The first gap of a non-separable three-dimensional optical lattice, without searching the zone

An atom in the infinite continuum has H = −(∂x² + 1.5∂y² + ∂z²) + V, of period 2π in each coordinate, with

V = −3 C₁ − 2 C₂ − 2 C₃ + 2.5 C₄ − C₅ + C₆ − 3 C₇ + 1.5 C₈
C₁ = cos x
C₂ = cos y
C₃ = cos z
C₄ = cos x cos y
C₅ = cos x cos z
C₆ = cos 2z
C₇ = cos x cos 2y
C₈ = cos x cos 2z

All quantities are dimensionless, and Eₙ(k) is the nth Bloch level. Bound Δ = min E₂(k) − max E₁(k).

Bounds are rounded outwards (lower ones down, upper ones up). Percentages and bounds on Δ come from the printed numbers.

First compare with separable potentials. For factors in [−1, 1], a product falls short of 1 by at most the sum of their shortfalls, and is at most the mean of their squares. Both bounds are exact at the origin:

−1 + cos x + cos y ≤ C₄ ≤ 1/2 + (1/4) cos 2x + (1/4) cos 2y
−1 + cos x + cos z ≤ C₅ ≤ 1/2 + (1/4) cos 2x + (1/4) cos 2z
−1 + cos x + cos 2y ≤ C₇ ≤ 1/2 + (1/4) cos 2x + (1/4) cos 4y
−1 + cos x + cos 2z ≤ C₈ ≤ 1/2 + (1/4) cos 2x + (1/4) cos 4z
V ≥ V₋ = −6 + cos x − cos 2x + 0.5 cos y − 0.75 cos 4y − 2 cos z + 2.25 cos 2z
V ≤ V₊ = 6 − 7 cos x + cos 2x − 2 cos y − 2.375 cos 2y − 3 cos z + cos 2z + 0.375 cos 4z

Their bands are sums of one-dimensional bands, whose edges are periodic or antiperiodic levels. Leaving out the constants:

axis | V₋: band 1 starts above | V₋: band 2 starts above | V₊: band 1 ends below
x | −0.677 | 0.703 | −4.666
y | −0.092 | 0.589 | −1.808
z | −0.973 | −0.487 | −1.528

So E₁ ≤ 6 − 4.666 − 1.808 − 1.528 = −2.002 and, exciting along z, E₂ ≥ −6 − 0.677 − 0.092 − 0.487 = −7.256. These bounds overlap, so they don't decide whether there is a gap.

Next put walls at x, y, z = ±π. Every Bloch state is allowed by free (Neumann) walls, and every state within hard (Dirichlet) walls obeys any Bloch condition. So at all k, E₂ is at least the second free level N₂, and E₁ at most the first hard level D₁. The box's states separate by parity. Term by term V ≥ −(3×1 + 2×1 + 2×1 + 2.5×1 + 1×1 + 1×1 + 3×1 + 1.5×1) = −16, and subdividing the cell proves V ≥ v = −9.46.

The factor cosⁿ(x/2) vanishes on the walls, and has ⟨−∂x²⟩ = n²/(8n − 4) and ⟨cos hx⟩ = n!²/[(n − h)!(n + h)!]. The product with n = 4, 4 and 2 has kinetic energy 4/7 + 6/7 + 1/3, and ⟨C₁⟩ = 4/5, ⟨C₂⟩ = 4/5, ⟨C₃⟩ = 2/3, ⟨C₄⟩ = 16/25, ⟨C₅⟩ = 8/15, ⟨C₆⟩ = 1/6, ⟨C₇⟩ = 8/25 and ⟨C₈⟩ = 2/15. So D₁ ≤ −3.098.

N₂ is the least of the second all-even free level and the other parities' lowest ones.

In large bases of sines and cosines, Ritz's method and a Schur complement, with V ≥ −9.46 on the omitted functions, give:

walls | first function | its energy | lowest level | second level
free | 1 | 0 | [−3.712, −3.711] | [−3.076, −3.075]
free | sin(z/2) | 1.25 | [−3.009, −3.008] | –
free | sin(y/2) | 1.375 | [−3.527, −3.526] | –
free | sin(x/2) | 1.75 | [−1.398, −1.397] | –
free | sin(y/2) sin(z/2) | 2.625 | [−2.833, −2.832] | –
free | sin(x/2) sin(z/2) | 2.75 | [−0.512, −0.511] | –
free | sin(x/2) sin(y/2) | 3.75 | [−0.263, −0.262] | –
free | sin(x/2) sin(y/2) sin(z/2) | 4.75 | [0.554, 0.555] | –
hard | cos(x/2) cos(y/2) cos(z/2) | −2.25 | [−3.361, −3.360] | –

So N₂ ≥ −3.527, from the sin(y/2) level, D₁ ≤ −3.360, and Δ ≥ −0.167. Conversely, E₂ ≤ −3.370 at k = (0, 1/2, 0) and E₁ ≥ −3.519 at (1/2, 1/2, 1/2), so Δ ≤ 0.149. Here the bound on D₁ is 0.159 above that on E₁ and the bound on N₂ is 0.157 below that on E₂. Smaller bases, with at least one function for each level, fall short of that upper bound on Δ as follows.

kinetic energy up to | free functions | N₂ ≥ | D₁ ≤ | Δ ≥ | relative shortfall | time
1 | 10 | −9.31 | −2.24 | −7.07 | 4845% | 0.1 s
2.5 | 28 | −7.88 | −2.24 | −5.64 | 3885% | 0.3 s
5 | 65 | −5.75 | −2.94 | −2.81 | 1986% | 0.1 s
10 | 158 | −3.83 | −3.28 | −0.55 | 469% | 0.1 s
20 | 400 | −3.53 | −3.35 | −0.18 | 221% | 0.2 s
40 | 1050 | −3.53 | −3.36 | −0.17 | 214% | 0.6 s

Moving one pair of walls to 0 and 2π gives N₂ ≥ −3.711 and D₁ ≤ −1.326 for x; N₂ ≥ −3.371 and D₁ ≤ −3.518 for y; N₂ ≥ −3.704 and D₁ ≤ −2.651 for z. The best of these proves Δ ≥ 0.147.